Proving Temple's hypothesis for ¹A₁′, ³A₂″ and ³E′ in two electrons on five charges 2/3 (trigonal bipyramid, R = 2.5 bohr)

Two electrons move in the continuum around fixed point charges: X(1) and X(2) are the poles of a trigonal bipyramid with every edge R, and X(3), X(4) and X(5) go round its equator, where R = 2.5. In atomic units Ĥ = h₁ + h₂ + 1/r₁₂, with h = −∇²/2 − (2/3)/r_X(1) − (2/3)/r_X(2) − (2/3)/r_X(3) − (2/3)/r_X(4) − (2/3)/r_X(5). Energies omit the Coulomb energy among the centres, 9·(4/9)/2.5 + (4/9)/4.082 ≈ 1.709. The point group is D3h, with X(1) at (0, 0, 2.04) and X(3) at (1.44, 0, 0) and the others placed by symmetry. In each of the sectors ¹A₁′ (totally symmetric), ³A₂″ (transforming like z) and ³E′ (transforming like x), the levels are E₀ ≤ E₁ ≤ …, with each multiplet counted once. How much repulsion must a bound on E₁ keep for Temple's inequality to bound E₀?

Bounds are rounded outwards (lower ones and ρ down, upper ones up). Gaps and widths come from the printed numbers, and the gaps are rounded up.

For a normalized ψ of K symmetrized correlated Gaussians, λ = ⟨Ĥ⟩ is an upper bound and r = (Ĥ − λ)ψ is the residual. If λ < ρ ≤ E₁, then (Ĥ − E₀)(Ĥ − ρ) ≥ 0, which gives Temple's E₀ ≥ λ − ‖r‖²/(ρ − λ). Even with half its kinetic energy, h is certified to stay above −1.73. So with T the electrons' kinetic energy and any s > 0, Ĥ + c ≥ (T + s)/2 for c = 3.46 + s/2. Dividing the product by Ĥ + c discounts the residual's short wavelengths, and gives the weighted bound E₀ ≥ λ − μ(ρ + c)/(ρ − λ) for a certified μ ≥ 2⟨r|(T + s)⁻¹|r⟩. Both norms are rounded up far enough to cover the rounding of λ.

The states of h below −0.271 are counted by the eigenvalues above 1 of its Birman–Schwinger kernel. Expanding that in 1425 Sturmians, with a bound on the rest, shows that eigenvalue number 30 is at most 0.941, so there are only 29: 6×a₁′ + 4×a₂″ + 6×e′ + 3×e″ + a₂′. Gaussian orbitals |i⟩ approximate those, and 2×a₁′ + e″ + e′ more, marked °, allow for correlation. Bounds on their residuals prove h ≥ Σ eᵢ|i⟩⟨i| − 0.271(1 − P), where P projects on all 35. These are the main ones used below, with their radius about the centre of charge, their mean inverse distance from each kind of centre (which shows where they sit) and their e:

orbital | √⟨r²⟩ | ⟨1/r_X(1)⟩ | ⟨1/r_X(3)⟩ | e
1a₁′ | 1.79 | 0.49 | 0.60 | −1.4611
1a₂″ | 2.50 | 0.60 | 0.41 | −1.0513
1e′ | 2.42 | 0.37 | 0.54 | −0.9788
2a₁′ | 3.19 | 0.50 | 0.38 | −0.7404
3a₁′ | 3.9 | 0.31 | 0.32 | −0.6398
2e′ | 3.8 | 0.27 | 0.34 | −0.5642
2a₂″ | 5.2 | 0.27 | 0.23 | −0.4944
3e′ | 5.2 | 0.22 | 0.26 | −0.4812
4a₁′ | 6.6 | 0.22 | 0.20 | −0.3858
3a₂″ | 5.2 | 0.25 | 0.23 | −0.3694
4e′ | 5.6 | 0.22 | 0.21 | −0.3549
5e′ | 7.3 | 0.17 | 0.19 | −0.3246
7a₁′° | 4.8 | 0.42 | 0.38 | −0.1915
7e′° | 4.8 | 0.30 | 0.47 | −0.1300

Without repulsion a configuration has its bare energy, the sum of its e. A state with an electron outside P is only known to lie above −1.4611 − 0.271 = −1.7321, a ceiling on every bound from these orbitals. Bazley's projection restores part of the repulsion: by Cauchy–Schwarz, 1/r₁₂ is at least the operator that is (Q r₁₂ Q)⁻¹ on a set Q of configurations and 0 elsewhere, so that replacement lowers every level. A bound is set either by an eigenvalue of the matrix inside Q or by something left outside. Q starts from the lowest two configurations. Each later step adds the lowest one outside if that holds the bound down, and otherwise the one that gains most at that step. The first few give a certificate: with their bare energies D on a diagonal and a rounded matrix M ≥ Q r₁₂ Q, completing squares in D + M⁻¹ − x leaves as many negative ones as there are eigenvalues below x. That is done with the exact M⁻¹ and shown rounded, without terms under 0.0005, and rounding M and x can leave it a little below the table's row for the same configurations. The conclusions use each table's last row, and not these short certificates. Each table also shows how far below λ the two bounds on E₀ fall with that ρ, rounded up.

¹A₁′ has 8·9/2 (a₁′⊗a₁′) + 4·5/2 (a₂″⊗a₂″) + 7·8/2 (e′⊗e′) + 4·5/2 (e″⊗e″) + 1·2/2 (a₂′⊗a₂′) = 85 configurations. With K = 64 (46 s), λ = −2.4406926, ‖r‖² = 0.00838, s = 0.5, c = 3.71 and μ = 1.63×10⁻⁵.

added to Q | its bare energy | ρ set by | ρ | ρ − λ | Temple gap | weighted gap
nothing |  | 1a₁′ 2a₁′ | −2.202 | 0.2386926 | 0.0352 | 0.0001030
(1a₁′)² | −1.4611 − 1.4611 = −2.9222 | 1a₁′ 2a₁′ | −2.202 | 0.2386926 | 0.0352 | 0.0001030
1a₁′ 2a₁′ | −1.4611 − 0.7404 = −2.2015 | (1a₂″)² | −2.103 | 0.3376926 | 0.0249 | 0.0000776
(1a₂″)² | −1.0513 − 1.0513 = −2.1026 | 1a₁′ 3a₁′ | −2.101 | 0.3396926 | 0.0247 | 0.0000773
1a₁′ 3a₁′ | −1.4611 − 0.6398 = −2.1009 | (1e′)² | −1.958 | 0.4826926 | 0.0174 | 0.0000592
(1e′)² | −0.9788 − 0.9788 = −1.9576 | Q's matrix | −1.908 | 0.5326926 | 0.0158 | 0.0000552
(2a₁′)² | −0.7404 − 0.7404 = −1.4808 | Q's matrix | −1.905 | 0.5356926 | 0.0157 | 0.0000550
all 85 |  | Q's matrix | −1.893 | 0.5476926 | 0.0154 | 0.0000541

Dropping the repulsion already gives ρ > λ. For the first three, with x = −1.909:

rows of M | rows of M⁻¹, to four decimals | diagonal of D + M⁻¹ − x
2.34  −0.41  0.41 | 0.4431  0.0437  −0.0463 | −0.5701
−0.41  3.33  −0.78 | 0.0437  0.3229  0.0733 | 0.0304
0.41  −0.78  3.19 | −0.0463  0.0733  0.3374 | 0.1438

The quadratic form is about −0.570(v₁ − 0.077v₂ + 0.081v₃)² + 0.148(v₃ + 0.473v₂)² + 0.0007v₂². Outside Q nothing is below 1a₁′ 3a₁′ at −2.1009, so E₁ ≥ −2.1009.

³A₂″ has 8·4 (a₁′⊗a₂″) + 7·4 (e′⊗e″) = 60 configurations. With K = 64 (48 s), λ = −2.1816455, ‖r‖² = 0.0102, s = 0.5, c = 3.71 and μ = 1.33×10⁻⁵.

added to Q | its bare energy | ρ set by | ρ | ρ − λ | Temple gap | weighted gap
nothing |  | 1a₁′ 2a₂″ | −1.956 | 0.2256455 | 0.0453 | 0.0001034
1a₁′ 1a₂″ | −1.4611 − 1.0513 = −2.5124 | 1a₁′ 2a₂″ | −1.956 | 0.2256455 | 0.0453 | 0.0001034
1a₁′ 2a₂″ | −1.4611 − 0.4944 = −1.9555 | 1a₁′ 3a₂″ | −1.831 | 0.3506455 | 0.0291 | 0.0000713
1a₁′ 3a₂″ | −1.4611 − 0.3694 = −1.8305 | 1a₂″ 2a₁′ | −1.792 | 0.3896455 | 0.0262 | 0.0000655
1a₂″ 2a₁′ | −1.0513 − 0.7404 = −1.7917 | Q's matrix | −1.758 | 0.4236455 | 0.0241 | 0.0000613
1a₂″ 4a₁′ | −1.0513 − 0.3858 = −1.4371 | Q's matrix | −1.756 | 0.4256455 | 0.0240 | 0.0000611
1a₂″ 7a₁′° | −1.0513 − 0.1915 = −1.2428 | Q's matrix | −1.755 | 0.4266455 | 0.0240 | 0.0000610
all 60 |  | Q's matrix | −1.753 | 0.4286455 | 0.0238 | 0.0000608

Dropping the repulsion already gives ρ > λ. For the first three, with x = −1.759:

rows of M | rows of M⁻¹, to four decimals | diagonal of D + M⁻¹ − x
3.27  −0.49  −0.05 | 0.3103  0.0294  0.0032 | −0.4431
−0.49  5.18  −0.03 | 0.0294  0.1958  0.0014 | −0.0007
−0.05  −0.03  5.19 | 0.0032  0.0014  0.1927 | 0.1212

The quadratic form is about −0.443(v₁ − 0.066v₂ − 0.007v₃)² + 0.121(v₃ + 0.013v₂)² + 0.0013v₂². Outside Q nothing is below 1a₂″ 2a₁′ at −1.7917, so E₁ ≥ −1.7917.

³E′ has 8·7 (a₁′⊗e′) + 4·4 (a₂″⊗e″) + 7·6/2 (e′⊗e′) + 7·1 (e′⊗a₂′) + 4·3/2 (e″⊗e″) = 106 configurations. With K = 64 (45 s), λ = −2.096403, ‖r‖² = 0.00873, s = 0.5, c = 3.71 and μ = 3.84×10⁻⁵.

added to Q | its bare energy | ρ set by | ρ | ρ − λ | Temple gap | weighted gap
nothing |  | 1a₁′ 2e′ | −2.026 | 0.070403 | 0.125 | 0.000919
1a₁′ 1e′ | −1.4611 − 0.9788 = −2.4399 | 1a₁′ 2e′ | −2.026 | 0.070403 | 0.125 | 0.000919
1a₁′ 2e′ | −1.4611 − 0.5642 = −2.0253 | 1a₁′ 3e′ | −1.943 | 0.153403 | 0.0570 | 0.000443
1a₁′ 3e′ | −1.4611 − 0.4812 = −1.9423 | 1a₁′ 4e′ | −1.816 | 0.280403 | 0.0312 | 0.000260
1a₁′ 4e′ | −1.4611 − 0.3549 = −1.8160 | 1a₁′ 5e′ | −1.786 | 0.310403 | 0.0282 | 0.000239
1a₁′ 5e′ | −1.4611 − 0.3246 = −1.7857 | Q's matrix | −1.773 | 0.323403 | 0.0270 | 0.000230
1a₁′ 7e′° | −1.4611 − 0.1300 = −1.5911 | Q's matrix | −1.771 | 0.325403 | 0.0269 | 0.000229
all 106 |  | Q's matrix | −1.766 | 0.330403 | 0.0265 | 0.000226

Dropping the repulsion already gives ρ > λ. For the first three, with x = −1.773:

rows of M | rows of M⁻¹, to four decimals | diagonal of D + M⁻¹ − x
3.15  −0.13  −0.52 | 0.3232  0.0094  0.0324 | −0.3437
−0.13  3.94  0.15 | 0.0094  0.2544  −0.0065 | 0.0021
−0.52  0.15  5.15 | 0.0324  −0.0065  0.1976 | 0.0283

The quadratic form is about −0.344(v₁ − 0.027v₂ − 0.094v₃)² + 0.0314(v₃ − 0.177v₂)² + 0.0013v₂². Outside Q nothing is below 1a₁′ 4e′ at −1.8160, so E₁ ≥ −1.816.

Below, E₀ is enclosed by λ and the smallest gap. Separate Ritz calculations bound E₁ from above. The width of E₀'s enclosure is given relative to the ionization energy (the ion's ground energy, from a separate trial function, less this level's upper bound: −1.461 + 2.440 = 0.979 for ¹A₁′, −1.461 + 2.181 = 0.720 for ³A₂″, −1.461 + 2.096 = 0.635 for ³E′).

sector | leading configurations of E₀ → E₁ (uncertified) | E₀ | width | E₁ | E₁ − E₀
¹A₁′ | (1a₁′)² (93%) → 1a₁′ 2a₁′ (68%) | [−2.4407467, −2.4406926] | 0.0055% | [−1.893, −1.880] | [0.547, 0.561]
³A₂″ | 1a₁′ 1a₂″ (97%) → 1a₁′ 2a₂″ (86%) | [−2.1817063, −2.1816455] | 0.0084% | [−1.753, −1.745] | [0.428, 0.437]
³E′ | 1a₁′ 1e′ (97%) → 1a₁′ 2e′ (83%) | [−2.096629, −2.096403] | 0.036% | [−1.766, −1.759] | [0.330, 0.338]

The second Ritz value of ψ's Gaussians, −1.832 in ¹A₁′, −1.730 in ³A₂″ and −1.716 in ³E′, is above E₁ and would be a false ρ. The lowest triplet is ³A₂″, as the same methods give ³E′ ≥ −2.096629, ³A₁′ ≥ −1.9036, ³E″ ≥ −1.7733 and at least −1.7321 in every other sector.